Two bosons on a ring with a barrier

Two bosons (ħ = m = 1) move in the continuum on a ring of circumference 8, with −4 ≤ x ≤ 4, in the potential v(x) = 0.2χ[−0.25, 0.25], where χ is 1 on its interval and 0 elsewhere. They have the softened dipolar repulsion w(r) = 1/(r² + 0.5625)^(3/2) along the chord r = (8/π)|sin(πΔx/8)|. E is the lowest level without flux. What does a flux Φ of half a quantum do?

Bounds, including those on w and one-particle levels, are rounded outwards (lower ones down, upper ones up). Tabulated gaps come from the printed numbers.

The lowest one-particle levels are:
Φ | orbital | free wavenumber | energy to first order in v | certified at least
0 | 1 | 0 | 0 + 0.013 | 0.011
0 | 2, 3 | ±(1/4)π | 0.308 + 0.013 ± 0.012 | 0.308, 0.332
0 | 4, 5 | ±(1/2)π | 1.234 + 0.012 ± 0.011 | 1.234, 1.257
½ | 1, 2 | ±(1/8)π | 0.077 + 0.013 ± 0.012 | 0.077, 0.100
Dropping w gives E ≥ 2 × 0.011 = 0.022, and w ≥ w(8/π) ≥ 0.053 raises that to 0.075.

A preliminary trial state gives E ≤ 0.27. Bazley's inequality w ≥ P[P(w + c)⁻¹P]⁻¹P − c holds for any projection P and shift c > 0. If P keeps the orbital products with energy under the cutoff 0.27 + c, all others stay at or above 0.27, and a finite matrix gives the bound. For the orbitals (1,1) alone, ⟨w⟩ ≈ 0.468 would become 1/6.674 − 0.02 ≈ 0.130 at c = 0.02. The cutoff 0.29 keeps one state and gives 0.152. The best trial state's main configurations in the first eight orbitals have these uncertified weights.
orbitals | energy | in that matrix's lowest state | in the best trial state
(1,1) | 2 × 0.011 = 0.022 | 1.0000 | 0.8372
(2,2) | 2 × 0.308 = 0.616 | left out | 0.0876
(3,3) | 2 × 0.332 = 0.664 | left out | 0.0699
(1,3) | 0.011 + 0.332 = 0.343 | left out | 0.0039
(4,4) | 2 × 1.234 = 2.468 | left out | 0.0007
(5,5) | 2 × 1.257 = 2.514 | left out | 0.0006
all others | – | under 0.0005 | 0.0001

Rayleigh–Ritz gives upper bounds, and gaps are relative to w's effect, 0.238.
c | cutoff | states | lower | upper | gap | time
0.02 | 0.29 | 1 | 0.15 | 0.49 | 143% | 30 ms
0.3 | 0.57 | 3 | 0.23 | 0.49 | 109% | 30 ms
1 | 1.27 | 8 | 0.2561 | 0.2642 | 3.4% | 30 ms
3 | 3.27 | 21 | 0.25981 | 0.26070 | 0.37% | 30 ms
10 | 10.27 | 55 | 0.260205 | 0.260233 | 0.012% | 40 ms
30 | 30.27 | 160 | 0.2602158 | 0.2602170 | 0.00050% | 80 ms
So 0.2602158 ≤ E ≤ 0.2602170. Even without w, the enclosures of the orbital energies would leave a gap of 7.1×10⁻⁷. The trial state has ⟨w⟩ ≈ 0.136 and largest natural occupations 1.680, 0.175, 0.142, 0.001.

The same method encloses the other state.
state | bound without w | main orbitals and weight | lower | upper | minus E
lowest level at Φ = ½ | 0.154 | (1,1), 46% | 0.4024295 | 0.4024304 | [0.1422125, 0.1422146]
The flux raises the ground state by between 0.1422125 and 0.1422146.

Other repulsions give:
w | ground state at Φ = 0 | at Φ = ½ | shift
0.1/(r² + 0.5625)^(3/2) | [0.06490, 0.06491] | [0.20745, 0.20746] | [0.14254, 0.14256]
0.25/(r² + 0.5625)^(3/2) | [0.11577, 0.11578] | [0.26114, 0.26115] | [0.14536, 0.14538]
0.5/(r² + 0.5625)^(3/2) | [0.17766, 0.17768] | [0.32205, 0.32206] | [0.14437, 0.14440]
1.5/(r² + 0.5625)^(3/2) | [0.32075, 0.32076] | [0.46179, 0.46180] | [0.14103, 0.14105]